Bound states of a tree with ten attractive vertices and two leads

The wires are AC, BD, DE, DF, FG, FH, HI, HJ, IK, IL, LM of length 1; AB of length 2. Half-infinite leads start at F and H. A continuous ψ has the energy ∫ψ′² + Σαψ(vertex)², with α = −1 at A, B, C, F, G, H, I, K, L and M; α = 0 at D, E and J. Count the levels λ = −κ² below the continuum, and bound them.

Bounds on λ and κ are rounded outwards (lower ones down, upper ones up), and for the supersolution κ coth κℓ is rounded down and κ/sinh κℓ up. Percentages and factors come from the printed bounds, and are rounded up.

For given vertex values, named after the vertices, the least energy is approached with ψ linear on the wires and nearly constant on the leads:

A²/2 + B²/2 + 3D² + E² + 2F² + 2H² + 2I² + J² + L² − AB − 2AC − 2BD − 2DE − 2DF − 2FG − 2FH − 2HI − 2HJ − 2IK − 2IL − 2LM
= (E − D)² + (J − H)² + (1/2)(A − B − 2C)² − 2(C + B/2)² + (1/2)(B − 2D)² + (H − F − I)² + (L − I − M)² − (M + I)² + (I − F − K)² − (K + F)² + (F − D − G)² − (D + G)².

With four negative squares, there are exactly four negative levels. Only twelve squares appear, so there is also a bounded solution at exactly zero energy.

Cutting every wire at its midpoint lowers all levels, and forcing ψ = 0 at a vertex's neighbours raises the lowest. Either way, each attractive vertex is left at the centre of a star, whose κ solves one equation.

vertex | cut star | pinned star
A, B | κ[tanh(κ/2) + tanh(κ)] = 1, κ ≤ 0.888 | unbound: Σ1/ℓ = 3/2 ≥ 1
C, G, K, M | κ[tanh(κ/2)] = 1, κ ≤ 1.544 | unbound: Σ1/ℓ = 1 ≥ 1
F, H | κ[1 + 3 tanh(κ/2)] = 1, κ ≤ 0.553 | unbound: Σ1/ℓ = 3 ≥ 1
I | κ[3 tanh(κ/2)] = 1, κ ≤ 0.84 | unbound: Σ1/ℓ = 3 ≥ 1
L | κ[2 tanh(κ/2)] = 1, κ ≤ 1.044 | unbound: Σ1/ℓ = 2 ≥ 1

So λ₁ ≥ −2.39. No pinned star binds, though the network does.

For given vertex values, the least energy plus κ²∫ψ² is a quadratic form. Its matrix Q has the diagonal α + κ×(leads) + Σκ coth κℓ and the off-diagonals −κ/sinh κℓ. At κ = 1.2, (κ coth κℓ, κ/sinh κℓ) is (1.439, 0.795) for ℓ = 1; (1.219, 0.220) for ℓ = 2. Rounded down and applied to (6, 2, 11, 1, 1, 1, 2, 2, 6, 2, 11, 12, 22), Q gives

A: 1.658×6 − 0.220×2 − 0.795×11 = 0.763
B: 1.658×2 − 0.220×6 − 0.795×1 = 1.201
C: 0.439×11 − 0.795×6 = 0.059
D: 4.317×1 − 0.795×(2 + 1 + 1) = 1.137
E: 1.439×1 − 0.795×1 = 0.644
F: 4.517×1 − 0.795×(1 + 2 + 2) = 0.542
G: 0.439×2 − 0.795×1 = 0.083
H: 4.517×2 − 0.795×(1 + 6 + 2) = 1.879
I: 3.317×6 − 0.795×(2 + 11 + 12) = 0.027
J: 1.439×2 − 0.795×2 = 1.288
K: 0.439×11 − 0.795×6 = 0.059
L: 1.878×12 − 0.795×(6 + 22) = 0.276
M: 0.439×22 − 0.795×12 = 0.118

Such a positive vector with no negative row (a supersolution) makes Q positive semidefinite, so λ₁ ≥ −1.44. In general Q has one negative pivot for each level below −κ². Take the pivots from A to M.

At κ = 1.189 they are 1.64, 1.61, 0.037, 3.82, 1.27, 4.30, 0.284, 4.26, 3.15, 1.28, 0.228, 1.48, 0.0013, and at 1.188 the negative one is M's −0.00050, so −1.4138 ≤ λ₁ ≤ −1.4113.
At κ = 1.164 they are 1.60, 1.57, 0.0021, 2.13, 1.11, 4.02, 0.254, 4.15, 3.09, 1.25, 0.204, 1.40, −0.047, and at 1.163 the negative ones are D's −1.6 and M's −0.049, so −1.3549 ≤ λ₂ ≤ −1.3525.
At κ = 0.914 they are 1.23, 1.15, −0.398, 3.20, 1.03, 3.41, 0.041, 2.25, 2.45, 0.879, −0.063, 2.90, 0.00087, and at 0.913 the negative ones are C's −0.40, K's −0.066 and M's −0.0041, so −0.8354 ≤ λ₃ ≤ −0.8335.
At κ = 0.873 they are 1.17, 1.09, −0.477, 3.09, 0.989, 3.28, 0.0042, −10.2, 2.80, 1.32, −0.037, 3.31, 0.0063, and at 0.872 the negative ones are C's −0.48, H's −14, K's −0.040 and M's −0.0029, so −0.7622 ≤ λ₄ ≤ −0.7603.

Against those upper bounds, κ² of the deepest cut stars overstates the binding energies by at most 69%, 77%, a factor of 2.9 and a factor of 3.2, and the supersolution, with κ set just above the numerical ground state's, overstates the first by at most 2.1%.